OHe⁹⁺ at a bond length of 0.15: a two-sided bound from Temple's inequality, and the terms that raise the lower bound

An electron moves around two fixed nuclei on the z axis: A, of charge 8, at z = −0.075, and B, of charge 2, at z = 0.075. Its distances are a from A and b from B. E is the ground-state energy. In atomic units, without the constant Coulomb energy between A and B,
  H = −∇²/2 + V, with V = −8/a − 2/b.
The task is to bound E from both sides, without a basis set. Proved bounds are rounded outwards at each step, starting from unrounded values. The window and the final percentages come from the printed energies, and a number after “at most” is rounded up.

The configurations are |a − b| ≤ 0.15 ≤ a + b. Let c = (a² + b² − 0.0225)/(2ab), the cosine of the angle between the directions to A and B. The lowest state is unique and has no nodes, so it is a function of a and b. With Δ = ∇²,
  |∇a|² = 1, |∇b|² = 1, ∇a·∇b = c, Δa = 2/a, Δb = 2/b.

Let E₁ be the next level among states of this form, or the start of their continuum if there is none. On these states (H − E)(H − E₁) ≥ 0, as no level lies between. For a trial state with mean ⟨H⟩ < E₁ and variance σ² = ⟨H²⟩ − ⟨H⟩², that gives
  ⟨H⟩ − σ²/(E₁ − ⟨H⟩) ≤ E ≤ ⟨H⟩ (Temple's inequality).
E₁ may be replaced by a proved lower bound that is still above ⟨H⟩, but not by a variational estimate, which is too high. So first bound E₁ from below.

Give the nuclei shares κ₁ and κ₂ of the kinetic energy, with κ₁ + κ₂ = 1. The two parts are hydrogen-like, with levels −32/(κ₁n²) and −2/(κ₂n²) for n ≥ 1. At the best split, these add up to −(8/n₁ + 2/n₂)²/2. By Weyl's inequality, n₁ = n₂ = 1 bounds the lowest level, and n₁ = 2, n₂ = 1 the second. This proves E₁ ≥ −18.

That argument ignores how much the two nuclei's lowest orbitals overlap. The Birman–Schwinger principle uses it. Let T = (k² − ∇²)/2. The eigenvalues of T⁻¹(1/a) are 1/(kn) for n ≥ 1, and the largest belongs to the Sturmian exp(−ka). So in the inner product ⟨f|T|g⟩,
  kT⁻¹(8/a + 2/b) ≤ 5 + (8Π₁ + 2Π₂)/2,
where Π₁ and Π₂ project on the two nuclei's Sturmians. Their overlap is O = (1 + w) exp(−w), with w = 0.15k, so the second largest eigenvalue of 8Π₁ + 2Π₂ is Λ = 5 − √(9 + 16O²). At most one level lies below −k²/2 if 5 + Λ/2 ≤ k. Iterate, working from unrounded values and rounding k up:
  k | O | Λ | 5 + Λ/2
  6 | 0.7725 | 0.6933 | 5.3467
  5.35 | 0.8079 | 0.5906 | 5.2953
  5.3 | 0.8106 | 0.5827 | 5.2913
The condition holds at k = 5.3, which proves E₁ ≥ −14.1.

The better of these is E₁ ≥ −14.1. Now take ψ = P exp(−S). For any function g,
  H(g exp(−S)) = (Wg + ∇S·∇g − Δg/2) exp(−S), with W = V + ΔS/2 − |∇S|²/2.
The variance is the mean square of Hψ/ψ − ⟨H⟩, the deviation of the local energy. Each round shows how much of it lies in a few regions, but chooses its term by scanning a fixed list of 16 terms for P and 3 for S. A constant in a denominator is tried at two values, and the better is used. Terms are ranked by the lower bound that they give. The best term, one of the next four, the one with the lowest ⟨H⟩ and a few drawn at random are shortlisted and optimized more thoroughly, and the best of them is kept. A large variational calculation, which is no part of the proof, is done first to set the regions and the constants, to measure gains and to judge when to stop.
The tables below are only computed. Those of the shortlists use unrounded values, and leave out near-ties with the best. For each state that is kept, P is optimized again after S is rounded, and ⟨H⟩ and σ² are enclosed by quadrature with rigorous error bounds.

Start with S = 7.85a + 1.2b and P = 1. The local energy is
  W = −0.15/a − 0.8/b − 31.53125 − 9.42c,
so its mean and variance follow from those of its terms, which are shown rounded:
  term | mean | covariances with the terms so far
  1/a | 8.5781 | 70.04
  1/b | 5.9628 | 4.67, 19.26
  c | 0.60673 | −1.477, −1.038, 0.1725
Then ⟨H⟩ ≈ −43.3036 and σ² ≤ 10.6. Temple's correction is at most 10.6/29.2 ≤ 0.364, which proves −43.668 ≤ E ≤ −43.303.

Round 1. Of four regions, which may overlap, those with the most variance are:
  region | probability | share of σ² | mean deviation there
  a < 0.06 | 8% | 20% | 0.8
  b < 0.1 | 9% | 65% | −1.6
  c < −0.1 | 8% | 39% | 4.1
With S = αa + βb, some shortlisted terms for P have these values of ∇S·∇g − Δg/2:
  g = b²: −3 + 2βb + 2αbc
  g = a²: −3 + 2αa + 2βac
  g = (a − b)²: −2(a − b)/a + 2(a − b)/b + 2(c − 1) + 2α(1 − c)(a − b) + 2β(a − b)(c − 1)
With all the parameters optimized again for each shortlisted term:
  term | its coefficient | ⟨H⟩ | σ² | lower bound
  b² in P | 2.8 | −43.12342 | 11.8 | −43.531
  (a − b)⁴ in S | −38 | −43.31892 | 4.74 | −43.481
  a² in P | 1.4 | −43.24291 | 11.3 | −43.632
  (a − b)² in P | 1.9 | −43.32270 | 0.829 | −43.3511
  (a − b)² in S | −1.8 | −43.32265 | 0.852 | −43.3518
Keep (a − b)² in P. Rounded, S = 7.52a + 1.37b and P = 1 + 1.9(a − b)².
Then ⟨H⟩ ≈ −43.32304 and σ² ≤ 0.822. Temple's correction is at most 0.822/29.2 ≤ 0.0282, which proves −43.3513 ≤ E ≤ −43.3230.

Round 2. Of four regions, which may overlap, those with the most variance are:
  region | probability | share of σ² | mean deviation there
  b < 0.1 | 9% | 22% | 0.4
  a > 0.3 | 11% | 25% | 1.3
  c < −0.1 | 8% | 18% | 0.4
With S = αa + βb, some shortlisted terms for P have these values of ∇S·∇g − Δg/2:
  g = ab: −a/b − b/a − c + αb + βa + αac + βbc
  g = 1/(0.5 + b)³: 3/(b(0.5 + b)⁴) − 3β/(0.5 + b)⁴ − 3αc/(0.5 + b)⁴ − 6/(0.5 + b)⁵
  g = a: −1/a + α + βc
  g = 1/(a + b): 1/(a(a + b)²) + 1/(b(a + b)²) − α(1 + c)/(a + b)² − β(1 + c)/(a + b)² − 2(1 + c)/(a + b)³
With all the parameters optimized again for each shortlisted term:
  term | its coefficient | ⟨H⟩ | σ² | lower bound
  ab in P | −0.74 | −43.32870 | 0.455 | −43.3443
  1/(0.5 + b)³ in P | −0.0058 | −43.32666 | 0.650 | −43.3489
  a in P | −0.99 | −43.32533 | 0.444 | −43.3405
  1/(a + b) in P | −0.0029 | −43.33137 | 0.347 | −43.3432
Keep a in P, although 1/(a + b) in P gives a lower ⟨H⟩. Rounded, S = 6.5a + 1.32b and P = 1 + 1.9(a − b)² − 1.02a.
Then ⟨H⟩ ≈ −43.32279 and σ² ≤ 0.524. Temple's correction is at most 0.524/29.2 ≤ 0.0180, which proves −43.3408 ≤ E ≤ −43.3227.

Round 3. Of four regions, which may overlap, those with the most variance are:
  region | probability | share of σ² | mean deviation there
  b < 0.1 | 9% | 15% | 0.31
  a > 0.3 | 10% | 51% | −1.0
  c < −0.1 | 8% | 13% | 0.55
With S = αa + βb, some shortlisted terms for P have these values of ∇S·∇g − Δg/2:
  g = 1/(0.5 + b): 1/(b(0.5 + b)²) − β/(0.5 + b)² − αc/(0.5 + b)² − 1/(0.5 + b)³
  g = 1/(0.1 + a): 1/(a(0.1 + a)²) − α/(0.1 + a)² − βc/(0.1 + a)² − 1/(0.1 + a)³
  g = (a − b)³: −3(a − b)²/a + 3(a − b)²/b + 6(a − b)(c − 1) + 3α(1 − c)(a − b)² + 3β(a − b)²(c − 1)
With all the parameters optimized again for each shortlisted term:
  term | its coefficient | ⟨H⟩ | σ² | lower bound
  1/(0.5 + b) in P | −0.11 | −43.32844 | 0.270 | −43.3377
  1/(0.1 + a) in P | −0.0011 | −43.32872 | 0.325 | −43.3398
  ab in P | no gain (meaning under about 1% of what is left to gain)
  (a − b)² in S | −4.0 | −43.33091 | 0.256 | −43.3397
  (a − b)³ in P | 3.2 | −43.33102 | 0.175 | −43.3370
Keep (a − b)³ in P. Rounded, S = 8.8a + 1.27b and P = 1 + 2.4(a − b)² + 1.33a + 3.3(a − b)³.
Then ⟨H⟩ ≈ −43.330925 and σ² ≤ 0.180. Temple's correction is at most 0.180/29.2 ≤ 0.00617, which proves −43.33710 ≤ E ≤ −43.33092.

Round 4. Of four regions, which may overlap, those with the most variance are:
  region | probability | share of σ² | mean deviation there
  b < 0.1 | 9% | 31% | −0.31
  a > 0.3 | 10% | 11% | −0.22
  c < −0.1 | 8% | 15% | 0.06
With S = αa + βb, some shortlisted terms for P have these values of ∇S·∇g − Δg/2:
  g = (a + b)²: −2(a + b)/a − 2(a + b)/b − 2(1 + c) + 2α(1 + c)(a + b) + 2β(1 + c)(a + b)
  g = 1/(0.5 + b)²: 2/(b(0.5 + b)³) − 2β/(0.5 + b)³ − 2αc/(0.5 + b)³ − 3/(0.5 + b)⁴
With all the parameters optimized again for each shortlisted term:
  term | its coefficient | ⟨H⟩ | σ² | lower bound
  1/(0.5 + b)³ in P | −0.0060 | −43.332934 | 0.0576 | −43.33491
  1/(a + b) in P | −0.0023 | −43.333006 | 0.0546 | −43.33487
  (a − b)²/(a + b) in P | −0.028 | −43.331535 | 0.149 | −43.33664
  (a + b)² in P | −0.19 | −43.331585 | 0.113 | −43.33544
  1/(0.5 + b)² in P | −0.019 | −43.332900 | 0.0595 | −43.33493
  (a − b)³ in S | −5.5 | −43.331127 | 0.158 | −43.33652
Keep 1/(a + b) in P. Rounded, S = 7a + 1.37b and P = 1 + 1.92(a − b)² − 0.61a + 1.2(a − b)³ − 0.0023/(a + b).
Then ⟨H⟩ ≈ −43.333018 and σ² ≤ 0.0550. Temple's correction is at most 0.0550/29.2 ≤ 0.00189, which proves −43.33491 ≤ E ≤ −43.33301.

Round 5. Of four regions, which may overlap, those with the most variance are:
  region | probability | share of σ² | mean deviation there
  b < 0.1 | 9% | 15% | 0.06
  a > 0.3 | 10% | 13% | 0.08
  c < −0.1 | 8% | 12% | 0.08
With all the parameters optimized again for each shortlisted term:
  term | its coefficient | ⟨H⟩ | σ² | lower bound
  b² in P | −0.21 | −43.333079 | 0.0407 | −43.33447
  (a − b)²/(a + b) in P | 0.030 | −43.332846 | 0.0477 | −43.33448
  (a + b)² in P | −0.11 | −43.333253 | 0.0300 | −43.33428
  (a − b)³ in S | 5.6 | −43.333075 | 0.0453 | −43.33462
  1/(0.5 + b) in P | −0.050 | −43.333575 | 0.0249 | −43.33443
Keep (a + b)² in P, although 1/(0.5 + b) in P gives a lower ⟨H⟩. Rounded, S = 7.7a + 1.31b and P = 1 + 2.01(a − b)² + 0.126a + 2.06(a − b)³ − 0.0017/(a + b) − 0.11(a + b)².
Then ⟨H⟩ ≈ −43.333266 and σ² ≤ 0.0298. Temple's correction is at most 0.0298/29.2 ≤ 0.00103, which proves −43.33430 ≤ E ≤ −43.33326.

Round 6. Of four regions, which may overlap, those with the most variance are:
  region | probability | share of σ² | mean deviation there
  b < 0.1 | 9% | 25% | 0.07
  a > 0.3 | 10% | 50% | −0.18
  c < −0.1 | 8% | 19% | 0.08
With S = αa + βb, some shortlisted terms for P have these values of ∇S·∇g − Δg/2:
  g = b: −1/b + β + αc
  g = (a − b)⁶: −6(a − b)⁵/a + 6(a − b)⁵/b + 30(a − b)⁴(c − 1) + 6α(1 − c)(a − b)⁵ + 6β(a − b)⁵(c − 1)
With all the parameters optimized again for each shortlisted term:
  term | its coefficient | ⟨H⟩ | σ² | lower bound
  (a − b)⁴ in S | −3.0 | −43.3333141 | 0.0175 | −43.333913
  b in P | 0.55 | −43.3331964 | 0.0282 | −43.334162
  (a − b)² in S | −1.7 | −43.3332862 | 0.0207 | −43.333994
  a² in P | no gain
  (a − b)⁶ in P | 76 | −43.3333027 | 0.0193 | −43.333964
Keep (a − b)⁴ in S. Rounded, S = 7.8a + 1.304b − 3(a − b)⁴ and P = 1 + 1.95(a − b)² + 0.223a + 2.3(a − b)³ − 0.0018/(a + b) − 0.112(a + b)².
Then ⟨H⟩ ≈ −43.3333051 and σ² ≤ 0.0180. Temple's correction is at most 0.0180/29.2 ≤ 6.17×10⁻⁴, which proves −43.333923 ≤ E ≤ −43.333305.
Only six rounds were planned, so stop here.

The window is 6.2×10⁻⁴ wide, at most 1.5×10⁻⁵ of the binding energy below the continuum at 0. The large variational calculation gives E ≈ −43.333705 and E₁ ≤ −12.7 (computed). So 35% of the window lies below E, and a better bound on E₁ could cut Temple's correction by at most 5%.